Classical Heisenberg spins on the stretched diamond lattice, with J₁, J₂, J₃ and J₄′

The infinite stretched diamond lattice has sites (0,0,0), (1,1,1), repeated with periods (2,2,0), (2,−2,0) and (2,0,2), with metric R² = x² + y² + 3z². Each site has a classical unit vector S in three dimensions, and H = Σ J Sᵢ·Sⱼ, counting each pair once, with couplings labelled by symmetry class.

class | R² | example | pairs per site
1 | 5 | (0,0,0) to (1,1,1) | 2
2 | 8 | (0,0,0) to (2,2,0) | 2
3 | 13 | (0,0,0) to (−3,1,1) | 4
4′ | 16 | (0,0,0) to (4,0,0), Δz = 0 | 2

Bound the ground-state energy per site, E₀, for (J₁, J₂, J₃, J₄′) = (−8, 2, −2, 1), (12, −6, 4, 5), (−3, 2, 2, 1) and (3, 1, −2, 1).

Decimal bounds are rounded outwards (lower ones down, upper ones up). Gaps come from the printed bounds.

The Luttinger–Tisza method relaxes |S| = 1 on every site to ⟨|S|²⟩ = 1 on average. The energy is then a quadratic form in Fourier modes, so E₀ ≥ min λ(k), where λ is the lowest eigenvalue of Λ = ½ Σ J e^(ik·r), summed over the separations r from one sublattice to another. Here k·r = ux + vy + wz, and the sublattices are those of (0,0,0) and (1,1,1). The nonzero upper entries are
Λ₁₁ = Λ₂₂ = 2J₂ cos 2u cos 2v + J₄′(cos 4u + cos 4v)
Λ₁₂ = 2J₁(cos u cos v cos w − i sin u sin v sin w) + 2J₃(cos 3u cos v cos w + i sin 3u sin v sin w + cos u cos 3v cos w + i sin u sin 3v sin w)

Symmetric points of the zone, with some exact eigenvalues, are:
k₁ = (0°, 0°, 0°): 2J₂ + 2J₄′ − 2J₁ − 4J₃, 2J₁ + 2J₂ + 4J₃ + 2J₄′
k₂ = (90°, 0°, 0°): 2J₄′ − 2J₂ (×2)
k₃ = (0°, 0°, 90°): 2J₂ + 2J₄′ (×2)
k₄ = (90°, 0°, 45°): 2J₄′ − 2J₂ (×2)
k₅ = (45°, 45°, 45°): J₁ − 2J₃ − 2J₄′, 2J₃ − J₁ − 2J₄′

For (−8, 2, −2, 1), in terms of each class's mean C = ⟨Sᵢ·Sⱼ⟩, the energy per site is E = −16C₁ + 4C₂ − 8C₃ + 2C₄′ ≥ −30. A squared sum of the spins a, b, c, … of a cluster is never negative, and averaging it over the cluster's symmetry images constrains these means. Brackets give the classes of its pairs. Elaborate squares can do better than simple ones, but are listed only where they match the best bound from λ.
On the triangle a (0,0,0), b (2,2,0), c (1,1,1) [ac, bc in class 1; ab in 2], ⟨|2c − a − b|²⟩ = 6 − 8C₁ + 2C₂, so L₁ = 3 − 4C₁ + C₂ ≥ 0.
On the triangle a (0,0,0), b (4,0,0), c (1,1,1) [ac in 1; bc in 3; ab in 4′], ⟨|2c − a − b|²⟩ = 6 − 4C₁ − 4C₃ + 2C₄′, so L₂ = 3 − 2C₁ − 2C₃ + C₄′ ≥ 0.
On (0,0,0), (−2,2,0), (1,1,1) [ac in 1; ab in 2; bc in 3], ⟨|a + b − 2c|²⟩ = 6 − 4C₁ + 2C₂ − 4C₃, so L₃ = 3 − 2C₁ + C₂ − 2C₃ ≥ 0. So E + 18 = 2L₁ + 2L₂ + 2L₃ ≥ 0.
In floating point, λ = −18, −2, 6, −2, −6 at the symmetric points. The least found is −18, at k₁.
Collinear spins at azimuth k·r + φ on the site at r (one φ for each sublattice), with k = (0°, 0°, 0°), φ = (0°, 0°), all at polar angle 90° (as whenever none is given), have C = (1, 1, 1, 1) and E = −18. So E₀ = −18. Relative to the size of the upper bound, the gaps were 67% (bonds) and 0 (squares).

For (12, −6, 4, 5), E = 24C₁ − 12C₂ + 16C₃ + 10C₄′ ≥ −62.
On the sites of L₂, ⟨|a + b + 2c|²⟩ = 6 + 4C₁ + 4C₃ + 2C₄′, so L₄ = 3 + 2C₁ + 2C₃ + C₄′ ≥ 0.
On (0,0,0), (4,0,0), (2,2,0) [ac, bc in 2; ab in 4′], ⟨|a + b − 2c|²⟩ = 6 − 8C₂ + 2C₄′, so L₅ = 3 − 4C₂ + C₄′ ≥ 0. So E + 42 = 8L₄ + 2L₅ + 8(1 + C₁) + 4(1 − C₂) ≥ 0.
Here λ = −42, 22, −2, 22, −14 at the symmetric points. The least found is −42, at k₁.
Collinear spins with k = (0°, 0°, 0°), φ = (0°, 180°) have C = (−1, 1, −1, 1) and E = −42. So E₀ = −42. The gaps were 48% (bonds) and 0 (squares). The lower bound used only ⟨|S|²⟩ = 1, so it holds for every mode. The uniform mode has eigenvalue 38, so at magnetization M, E ≥ −42 + 80M², and a field h ≥ 160, which adds −hM, saturates the spins.

For (−3, 2, 2, 1), E = −6C₁ + 4C₂ + 8C₃ + 2C₄′ ≥ −20.
On the tetrahedron a (0,0,0), b (2,2,0), c (3,−1,1), d (1,1,1) [ad, bd in 1; ab, cd in 2; ac, bc in 3], ⟨|a + b + c − d|²⟩ = 4 − 4C₁ + 4C₃, so L₆ = 1 − C₁ + C₃ ≥ 0.
On (0,0,0), (2,2,0), (3,−1,1) [ab in 2; ac, bc in 3], L₇ = ⟨|a + b + c|²⟩ = 3 + 2C₂ + 4C₃ ≥ 0.
On the tetrahedron a (2,−2,0), b (0,0,0), c (4,0,0), d (1,1,1) [bd in 1; ab, ac in 2; ad, cd in 3; bc in 4′], L₈ = ⟨|a + b + 2c + d|²⟩ = 7 + 2C₁ + 6C₂ + 6C₃ + 4C₄′ ≥ 0.
On the square a (2,−2,0), b (0,0,0), c (4,0,0), d (2,2,0) [ab, ac, bd, cd in 2; ad, bc in 4′], ⟨|a + b + c + d|²⟩ = 4 + 8C₂ + 4C₄′, so L₉ = 1 + 2C₂ + C₄′ ≥ 0. So E + 28/3 = (19/3)L₆ + (1/6)L₇ + (1/6)L₈ + (4/3)L₉ ≥ 0.
Here λ = 4, −2, 6, −2, −9 at the symmetric points. The least found is −9.0156, at k = (45.9°, 45.9°, 0°). A grid of N steps along each reciprocal period misses at most B(2π/N)²/8, where B sums bounds on Λ's second derivatives in those phases. With B = 99/4, the grids N = 8, 64, 8192 (refined only where needed, in interval arithmetic) have the least λ = −9, −9.0105, −9.0156, and so prove E₀ ≥ −11.0, −9.041, −9.0157, in 1 s.
Coplanar spins with k = (45.9°, 45.9°, 0°), φ = (0°, 0°) have C = (0.48429, 0.00099, −0.51472, −0.99803) and E ≤ −9.0156. So −9.0157 ≤ E₀ ≤ −9.0156. The gaps were 122% (bonds), 3.5% (squares) and 0.0011% (Luttinger–Tisza, all from the grid and rounding).

For (3, 1, −2, 1), E = 6C₁ + 2C₂ − 8C₃ + 2C₄′ ≥ −18.
On the sites of L₆, ⟨|a + b − c + d|²⟩ = 4 + 4C₁ − 4C₃, so L₁₀ = 1 + C₁ − C₃ ≥ 0.
On the sites of L₈, L₁₁ = ⟨|a + b + 2c − d|²⟩ = 7 − 2C₁ + 6C₂ − 6C₃ + 4C₄′ ≥ 0. So E + 37/4 = (1/4)L₉ + (13/2)L₁₀ + (1/4)L₁₁ + (3/4)(1 + C₄′) ≥ 0.
Here λ = 2, 0, 4, 0, −9 at the symmetric points. The least found is −9.0179, at k = (46°, 46°, 0°). With B = 91/4, the grids N = 8, 64, 8192 have the least λ = −9, −9.0153, −9.01786, and so prove E₀ ≥ −10.8, −9.043, −9.0179, in 1 s.
Coplanar spins with k = (46°, 46°, 0°), φ = (0°, 180°) have C = (−0.48255, 0.00122, 0.51623, −0.99756) and E ≤ −9.0178. So −9.0179 ≤ E₀ ≤ −9.0178. The gaps were 99.6% (bonds), 2.6% (squares) and 0.0011% (Luttinger–Tisza, all from the grid and rounding).